Closed walks for free fermions on a truncated tetrahedron

Each site has one fermion mode, and the number of particles is free. Enclose the lowest eigenvalue E₀ of
  (a) H = (−c₁†c₂ − c₁†c₃ − c₁†c₁₀ − c₂†c₃ − c₂†c₇ − c₃†c₄ − c₄†c₅ − c₄†c₁₂ − c₅†c₆ − c₅†c₁₂ − c₆†c₇ − c₆†c₈ − c₇†c₈ − c₈†c₉ − c₉†c₁₀ − c₉†c₁₁ − c₁₀†c₁₁ − c₁₁†c₁₂ + h.c.)
  (b) H = (−c₁†c₂ − c₁†c₃ − 2c₁†c₁₀ − c₂†c₃ − 2c₂†c₇ − 2c₃†c₄ − c₄†c₅ − c₄†c₁₂ − 2c₅†c₆ − c₅†c₁₂ − c₆†c₇ − c₆†c₈ − c₇†c₈ − 2c₈†c₉ − c₉†c₁₀ − c₉†c₁₁ − c₁₀†c₁₁ − 2c₁₁†c₁₂ + h.c.)
  (c) H = (−c₁†c₂ − c₁†c₃ − 3c₁†c₁₀ − c₂†c₃ − 3c₂†c₇ − 3c₃†c₄ − c₄†c₅ − c₄†c₁₂ − 3c₅†c₆ − c₅†c₁₂ − c₆†c₇ − c₆†c₈ − c₇†c₈ − 3c₈†c₉ − c₉†c₁₀ − c₉†c₁₁ − c₁₀†c₁₁ − 3c₁₁†c₁₂ + h.c.) + 2c₁†c₁ + 2c₂†c₂ + 2c₃†c₃ + 2c₄†c₄ + 2c₅†c₅ + 2c₆†c₆ + 2c₇†c₇ + 2c₈†c₈ + 2c₉†c₉ + 2c₁₀†c₁₀ + 2c₁₁†c₁₁ + 2c₁₂†c₁₂
  (d) H = (−c₁†c₂ − c₁†c₃ − 2c₁†c₁₀ − c₂†c₃ − 2c₂†c₇ − 2c₃†c₄ − c₄†c₅ − c₄†c₁₂ − 2c₅†c₆ − c₅†c₁₂ − c₆†c₇ − c₆†c₈ − c₇†c₈ − 2c₈†c₉ − c₉†c₁₀ − c₉†c₁₁ − c₁₀†c₁₁ − 2c₁₁†c₁₂ + h.c.) + c₁†c₁ + c₂†c₂ + c₃†c₃ + c₄†c₄ + c₅†c₅ + c₆†c₆ + c₇†c₇ + c₈†c₈ + c₉†c₉ + c₁₀†c₁₀ + c₁₁†c₁₁ + c₁₂†c₁₂

Bounds, including intermediate ones, are rounded outwards (lower ones down, upper ones up). Percentages come from the rounded numbers as printed.

(a) Let T be the one-particle matrix. Filling its negative levels gives E₀ = (tr T − S)/2, with S = tr |T|. S is bounded through the traces of powers of T, which are sums over closed walks. Here tr T = 0. Applied to each site's unit vector, T, T² and T³ give
  site 1 (and 2, 3, 4, 5, 6, 7, 8, 9, 10, 11, 12, in another order): (0, −1, −1, 0, 0, 0, 0, 0, 0, −1, 0, 0), (3, 1, 1, 1, 0, 0, 1, 0, 1, 0, 1, 0), (−2, −5, −5, −1, −1, −1, −1, −2, −1, −5, −1, −2)
Their squared norms add up to tr T² = 12·3 = 36, tr T⁴ = 12·15 = 180 and tr T⁶ = 12·93 = 1116. By Hölder's inequality, √((tr T²)³/tr T⁴) ≤ S ≤ √(n tr T²) for n sites. That is √(36³/180) ≤ S ≤ √(12·36), or 16.0996 ≤ S ≤ 20.7847.

By the rows' sums of absolute values, every level has a size x between 0 and 3. Sum over the levels a polynomial that is nonnegative there, and whose only odd power is x:
  (2x − 3)²(3 − x)(x + 6) = −4x⁴ + 99x² − 243x + 162, so S ≤ (−4·180 + 99·36 + 162·12)/243 = 532/27 ≤ 19.7038
  (x² − 4x + 3)²(x² + 8x + 19) = x⁶ − 23x⁴ + 235x² − 384x + 171, so S ≤ (1116 − 23·180 + 235·36 + 171·12)/384 = 39/2 = 19.5
  x(x − 2)²(3 − x)(7x² + 49x + 100) = −7x⁶ + 131x⁴ − 1012x² + 1200x, so S ≥ (7·1116 − 131·180 + 1012·36)/1200 = 17.22
Finally, E₀ = −S/2.

Hence −9.75 ≤ E₀ ≤ −8.61, a gap of 13% of the upper bound's depth below the spectrum's mean (at 0). Numerically (uncertified) E₀ ≈ −9.0000, so the lower bound has 66% of the slack.

(b) Here tr T = 0. Applied to each site's unit vector, T, T² and T³ give
  site 1 (and 2, 3, 4, 5, 6, 7, 8, 9, 10, 11, 12): (0, −1, −1, 0, 0, 0, 0, 0, 0, −2, 0, 0), (6, 1, 1, 2, 0, 0, 2, 0, 2, 0, 2, 0), (−2, −11, −11, −2, −2, −2, −2, −6, −2, −16, −2, −6)
So tr T² = 12·6 = 72, tr T⁴ = 12·54 = 648 and tr T⁶ = 12·598 = 7176. By Hölder's inequality, √(72³/648) ≤ S ≤ √(12·72), or 24 ≤ S ≤ 29.3939.

Now x ≤ 4:
  (x − 2)²(4 − x)(x + 8) = −x⁴ + 44x² − 144x + 128, so S ≤ (−648 + 44·72 + 128·12)/144 = 169/6 ≤ 28.1667
  (2x² − 11x + 14)²(4x² + 44x + 149) = 16x⁶ − 632x⁴ + 13605x² − 37268x + 29204, so S ≤ (16·7176 − 632·648 + 13605·72 + 29204·12)/37268 ≤ 27.7796
  x(2x − 5)²(4 − x)(36x² + 324x + 845) = −144x⁶ + 4504x⁴ − 56325x² + 84500x, so S ≥ (144·7176 − 4504·648 + 56325·72)/84500 ≥ 25.6822
Finally, E₀ = −S/2.

Hence −13.8898 ≤ E₀ ≤ −12.8411, a gap of 8.2% of the upper bound's depth below the spectrum's mean (at 0). Numerically E₀ ≈ −13.6847, so the upper bound has 80% of the slack.

(c) Here tr T = 24. Applied to each site's unit vector, T, T² and T³ give
  site 1 (and 2, 3, 4, 5, 6, 7, 8, 9, 10, 11, 12): (2, −1, −1, 0, 0, 0, 0, 0, 0, −3, 0, 0), (15, −3, −3, 3, 0, 0, 3, 0, 3, −12, 3, 0), (72, −27, −27, 15, −3, −3, 15, −12, 15, −75, 15, −12)
So tr T² = 12·15 = 180, tr T⁴ = 12·423 = 5076 and tr T⁶ = 12·13473 = 161676. By Hölder's inequality, √(180³/5076) ≤ S ≤ √(12·180), or 33.8959 ≤ S ≤ 46.4759.

Now x ≤ 7:
  (x − 3)²(7 − x)(x + 13) = −x⁴ + 118x² − 600x + 819, so S ≤ (−5076 + 118·180 + 819·12)/600 = 43.32
  (x² − 8x + 12)²(x² + 16x + 76) = x⁶ − 92x⁴ + 3760x² − 12288x + 10944, so S ≤ (161676 − 92·5076 + 3760·180 + 10944·12)/12288 ≤ 40.9190
Finally, E₀ = (24 − S)/2.

Hence −8.4595 ≤ E₀ ≤ −4.9479, a gap of 21% of the upper bound's depth below the spectrum's mean (at 12). Numerically E₀ ≈ −7.1168, so the upper bound has 62% of the slack.

(d) Here tr T = 12. Applied to each site's unit vector, T, T² and T³ give
  site 1 (and 2, 3, 4, 5, 6, 7, 8, 9, 10, 11, 12): (1, −1, −1, 0, 0, 0, 0, 0, 0, −2, 0, 0), (7, −1, −1, 2, 0, 0, 2, 0, 2, −4, 2, 0), (17, −11, −11, 4, −2, −2, 4, −6, 4, −22, 4, −6)
So tr T² = 12·7 = 84, tr T⁴ = 12·83 = 996 and tr T⁶ = 12·1159 = 13908. By Hölder's inequality, √(84³/996) ≤ S ≤ √(12·84), or 24.3943 ≤ S ≤ 31.7491.

Now x ≤ 5:
  (2x − 5)²(5 − x)(x + 10) = −4x⁴ + 275x² − 1125x + 1250, so S ≤ (−4·996 + 275·84 + 1250·12)/1125 ≤ 30.3254
  (x² − 5x + 5)²(x² + 10x + 30) = x⁶ − 35x⁴ + 575x² − 1250x + 750, so S ≤ (13908 − 35·996 + 575·84 + 750·12)/1250 = 29.0784
  x(x − 3)²(5 − x)(11x² + 121x + 384) = −11x⁶ + 518x⁴ − 9531x² + 17280x, so S ≥ (11·13908 − 518·996 + 9531·84)/17280 = 4559/180 ≥ 25.3277
Finally, E₀ = (12 − S)/2.

Hence −8.5392 ≤ E₀ ≤ −6.6638, a gap of 15% of the upper bound's depth below the spectrum's mean (at 6). Numerically E₀ ≈ −7.6847, so the upper bound has 54% of the slack.